Glauber dynamics of a lattice gas on the Shastry–Sutherland lattice

Every site of the Shastry–Sutherland lattice (each site has 4 axial bonds and 1 diagonal bond) has a particle (●) or none (○). A configuration's weight has a factor 1/3 per axial bond with both ends occupied and 2 per diagonal bond with both ends occupied. At rate 1 each site is redrawn given the rest. Bound the generator's least nonzero decay rate Δ, for all large periodic systems whose sides are multiples of 6 cells.

All bounds and ranges are rounded outwards (lower limits down, upper ones up). The percentage width comes from the printed bounds.

Dobrushin's bound. A one-site difference between two coupled copies heals at rate 1. It spreads to a neighbour no faster than its influence, the total variation by which it changes that neighbour's law. So Δ ≥ 1 − Σ influence. Throughout, outside neighbours are treated as independent, even if shared or adjacent, which only adds cases. A site's law, as one neighbour (the partner) changes, with one row for each value of its odds:
other neighbours | odds ●:○ without the partner | P(●) if the partner is ●, ○ | influence
axial bond:
axial ●●●, diagonal ● | 2:27 | 2/83, 2/29 | 108/2407
axial ●●●, diagonal ○ | 1:27 | 1/82, 1/28 | 27/1148
axial ●●○, diagonal ● | 2:9 | 2/29, 2/11 | 36/319
axial ●●○, diagonal ○ | 1:9 | 1/28, 1/10 | 9/140
axial ●○○, diagonal ● | 2:3 | 2/11, 2/5 | 12/55
axial ●○○, diagonal ○ | 1:3 | 1/10, 1/4 | 3/20
axial ○○○, diagonal ● | 2:1 | 2/5, 2/3 | 4/15
axial ○○○, diagonal ○ | 1:1 | 1/4, 1/2 | 1/4
diagonal bond:
axial ●●●● | 1:81 | 2/83, 1/82 | 81/6806
axial ●●●○ | 1:27 | 2/29, 1/28 | 27/812
axial ●●○○ | 1:9 | 2/11, 1/10 | 9/110
axial ●○○○ | 1:3 | 2/5, 1/4 | 3/20
axial ○○○○ | 1:1 | 2/3, 1/2 | 1/6
Here 1 − (4·4/15 + 1·1/6) is −7/30, so it fails.

Pairs. Minus the generator is a sum H of projectors hₓ = 1 − (conditional average over site x), which commute unless adjacent, so H² ≥ H + Σ{h,h′} over bonds. Also {h,h′} ≥ −c(h + h′), with c the two sites' maximal correlation given the rest. The largest distinct values:
bond | their odds without each other | joint weights | c²
axial | 2:1, 2:1 | [[4,6], [6,3]] | 24²/(10·9·10·9) = 16/225
diagonal | 1:1, 1:1 | [[2,1], [1,1]] | 1²/(3·2·3·2) = 1/36
So the largest c on each bond equals the largest influence, and this gains nothing on Dobrushin.

The coefficient of h may depend on the other sites, which h leaves alone. An exact check shows {h,h′} + ah + a′h′ ≥ 0 with these a, listed by the site's odds without its partner, for partner ●, ○:
axial bond: 2:27 → 0.267, 0.04; 1:27 → 0.153, 0.022; 2:9 → 0.33, 0.095; 2:3 → 0.371, 0.173; 2:1 → 0.335, 0.186; 1:9 → 0.212, 0.059; 1:3 → 0.323, 0.128; 1:1 → 0.378, 0.187
diagonal bond: 1:81 → −0.124, 0.334; 1:27 → −0.085, 0.286; 1:9 → 0.013, 0.181; 1:3 → 0.092, 0.184; 1:1 → 0.202, 0.197
Over its bonds, a site's a add up, for example, to 0.04 + 3·0.33 − 0.085 = 0.945 amid axial ●●●○, diagonal ●; 2·0.095 + 2·0.371 + 0.013 = 0.945 amid axial ●●○○, diagonal ●; 2·0.059 + 2·0.323 + 0.181 = 0.945 amid axial ●●○○, diagonal ○; 3·0.173 + 0.335 + 0.092 = 0.946 amid axial ●○○○, diagonal ●; 3·0.128 + 0.378 + 0.184 = 0.946 amid axial ●○○○, diagonal ○; 4·0.186 + 0.202 = 0.946 amid axial ○○○○, diagonal ●; 4·0.187 + 0.197 = 0.945 amid axial ○○○○, diagonal ○. The largest possible sum is 0.946, so Δ ≥ 0.054.

Clusters. A semidefinite program shares the products in H² among the bonds and the connected sets of k sites, so that each set's Σb{h,h′} + Σah is ≥ 0 for every boundary. Then Δ ≥ 1 − Σa, summed over the sets that contain a site.
k | shapes | boundary cases | Δ ≥ (each a constant) | Δ ≥ (each a depends on the neighbours) | unknowns in the latter | seconds
2 | 2 | 51 | fails (≈ −0.23) | 0.0578 | 26 | 0.03
3 | 3 | 487 | fails (≈ −0.16) | 0.104 | 143 | 0.8
Without the positive products of non-neighbours, k = 3 gives 0.103.

Upper bound. Δ ≤ ⟨H²⟩/⟨H⟩ for any test function. Take Σεₓuₓ, with u = 1, 0 on ●, ○ and ε changing sign across axial bonds only. With dₓ = hₓuₓ, the ratio is 1 + 2Σ_bonds Re(ε*ε′)⟨dd′⟩/Σ_sites |ε|²⟨d²⟩. Each average lies between its extremes over all boundary conditions of a surrounding patch:
patch | ⟨d²⟩ | ⟨dd′⟩ axial | ⟨dd′⟩ diagonal | Δ ≤
9 sites (0.01 s) | 0.089 to 0.224 | 0.0149 to 0.0489 | −0.0374 to −0.0088 | 0.695
14 sites (0.03 s) | 0.108 to 0.217 | 0.0175 to 0.0422 | −0.0345 to −0.0098 | 0.633
20 sites (0.6 s) | 0.126 to 0.205 | 0.0193 to 0.0345 | −0.0303 to −0.0131 | 0.560
Per cell, the last is 1 + (−16·0.0193 − 4·0.0131)/(4·0.205). So 0.104 ≤ Δ ≤ 0.560, a width of 81% of the upper bound.